Weighted clusters for a compass-type model on a partly bond-decorated ruby lattice, K = (−1, −1)

Spins 1/2 with Pauli matrices σ = (X, Y, Z) sit on the infinite ruby lattice with an extra site on each bond of one kind. Its 2D cell has twelve sites (A1 to A6, B1 to B6), and A5(0,−1) is A5 shifted by (0,−1) cells. Each cell's 18 bonds form two symmetry classes:
class 1, K₁ = −1: x-bonds A1–B3, A2–B1, A3–B6, A4–B4, A5–B2, A6–B5; y-bonds A1–B4, A2–B2, A3–B3, A4–B6, A5–B5, A6–B1 (making hexagons)
class 2, K₂ = −1: z-bonds A1–A2, A1–A5(0,−1), A2–A3(−1,1), A3–A6(0,−1), A4–A5(1,−1), A4–A6 (original bonds, making hexagons)
H = Σ K σᵞᵢσᵞⱼ counts each bond once. Here γ is the bond's own axis. Bound the ground-state energy per site, e.

Bounds are rounded outwards (lower ones down, upper ones up). Gaps and percentages come from the printed numbers.

Let k₁, k₂ be the means of ⟨σᵞσᵞ⟩ over each class. Then e = −k₁ − 0.5 k₂. A symmetry that permutes the bonds' axes permutes X, Y and Z with them, by a rotation that includes time reversal if the permutation is odd. A site's half of its bonds splits by axis into anticommuting sums, with norms (0.5, 0.5, 1) at A1 and (0.5, 0.5) at B1. Their squares add, so e ≥ −(1/2)√(0.5² + 0.5² + 1²) − (1/2)√(0.5² + 0.5²) ≥ −0.9660.

Any state bounds e from above. These repeat a unit along the given cell vectors, perhaps with commuting or disjoint gates on top, so that interval arithmetic can evaluate them on the infinite lattice.
optimized unit | repeated by | e ≤
twelve unentangled spins | (1,0) (0,1) | −0.625 + 10⁻⁶
twelve spins with 18 commuting gates exp(−iθSᶻSᶻ), one a bond, in local axes | (1,0) (0,1) | −0.7326
one 12-site cluster | (1,0) (0,1) | −0.7421
one 14-site and one 10-site cluster joined by four 4-site gates | (1,0) (1,−2) | −0.7554

For Anderson's cluster bound, spread one cell's total couplings, −12 for k₁ and −6 for k₂, over the matching terms in a cluster, to make an operator W. Averaged over its symmetry copies, ⟨W⟩ = 12e in the ground state, so e ≥ λ/12 for its lowest eigenvalue λ. The weights can be tuned, and other terms added with weights that cancel over equivalent places, since neither changes that average. These are five of 46 clusters tried with tuned weights, each the best trade-off of bound and simplicity in its size range, except IV, picked as a weaker contrast:
I, a class-1 bond with two of its four neighbours: A1, B3, B4, A5(0,−1)
II, A1 with its four neighbours and two further sites: A1, B3, B4, A2, A5(0,−1), B1, B5(0,−1)
III, A1 with its four neighbours and four further sites: A1, B3, B4, A2, A5(0,−1), B1, B5(0,−1), B2, B2(0,−1)
IV, a hexagon with four of its eight neighbours: A1, A2, B1, A6, A4, B4, B2, B3, B5, B6
V, A1 with its four neighbours and six further sites: A1, B3, B4, A2, A5(0,−1), B1, B5(0,−1), B2, B2(0,−1), A4(−1,0), A3(−1,1)

The table has certified lower bounds on e, with the number of free weights in brackets. The gap is from a row's best bound to the best trial state's energy, relative to that energy's magnitude, 0.7554.
cluster | sites | bonds by class | equal weights | tuned weights | added pair terms | added four-site terms | gap | seconds
I | 4 | 2+1 | −0.8661 | −0.8661 (1) | −0.8661 (5) | none free | 15% | <0.1
II | 7 | 4+2 | −0.9579 | −0.8492 (1) | −0.8492 (8) | −0.8492 (16) | 12% | 0.1
III | 9 | 6+2 | −0.8378 | −0.8222 (2) | −0.8222 (21) | not run | 8.8% | 0.2
IV | 10 | 8+2 | −0.8536 | −0.8505 (1) | −0.8505 (7) | not run | 13% | 0.3
V | 11 | 6+4 | −0.8214 | −0.8091 (3) | −0.8024 (45) | not run | 6.2% | 6
On V, tuned weights close 19% of the gap from −0.8214 and added pair terms 10%. The 9 sites of III beat the 10 of IV by 0.0283.

Number the sites of V from 1 to 11. Each row's terms share its weight evenly.
for | terms | equal weight | mean in a ground state of that W | tuned weight
k₁ | 1–2, 1–3 | −4 | 0.600 | −6
k₁ | 4–6, 5–7 | −4 | 0.563 | −3
k₁ | 4–8, 5–9 | −4 | 0.563 | −3
k₂ | 1–4, 1–5 | −3 | 0.406 | −4.9
k₂ | 4–11, 5–10 | −3 | 0.577 | −1.1
Equal weights let k₂ be 0.406 on 1–4 but 0.577 on the equivalent 4–11. Tuning gives these two terms the weights −2.5 and −0.55, and both means become 0.447 in a mixture of the tuned W's lowest states. With these rounded weights, interval Cholesky factorization proves W ≥ −9.7085, so e ≥ −0.8091.

That optimum still tells apart operators that the lattice makes equivalent. Added terms equalize the set below, the best of up to four tried, using two of the 42 further free weights.
added terms | mean beforehand | weight
Z₁Z₁₀, Z₁Z₁₁ | 0.362 | −0.4
Z₄Z₅ | 0.362 | 0.24
Z₁₀Z₁₁ | 1.000 | 0.16
The five earlier weights are now −6.61, −2.69, −2.7, −4.83, −1.17. With this rounding, W ≥ −9.6297, so e ≥ −0.8025, a gain of 0.0066. The table's −0.8024 comes from a separate certificate, with all 45 free weights tuned to seven decimals.

The best lower bound is the table's entry for V with added pair terms, whose certificate isn't printed. So −0.8024 ≤ e ≤ −0.7554, which is 0.1304 to 0.1774 below the unentangled state's −0.625. Diagonalizing 12 sites with periods (1,0) (0,1) gives an uncertified −0.7758.
uncertified mean | optimum of cluster V | best trial state | difference × coefficient in e
k₁ | 0.5946 | 0.4949 | 0.0997
k₂ | 0.4155 | 0.5211 | −0.0528
The last column adds up to 0.0469, which differs from cluster V's gap of 0.0470 owing to rounding.

Retuning cluster V, without added terms, at other values of K₂ gives these bounds, beside its uncertified means:
K₂ | e ≥ | k₁ | k₂
−1.75 | −1.0441 | 0.37 | 0.77
−1.5 | −0.9527 | 0.44 | 0.69
−1.25 | −0.8733 | 0.51 | 0.58
−0.75 | −0.7616 | 0.64 | 0.31
−0.5 | −0.7303 | 0.68 | 0.19
0 | −0.7072 | 0.71 | 0.00
Used as a trial state at another K₂, the original ground state has energy e + (0.5 k₂)(K₂ + 1), which can't be below that row's bound. Since e ≤ −0.7554, K₂ = −0.5 gives k₂ ≥ (−0.7303 + 0.7554)/0.25 ≥ 0.100 and K₂ = −1.75 gives k₂ ≤ (−1.0441 + 0.7554)/(−0.375) ≤ 0.770.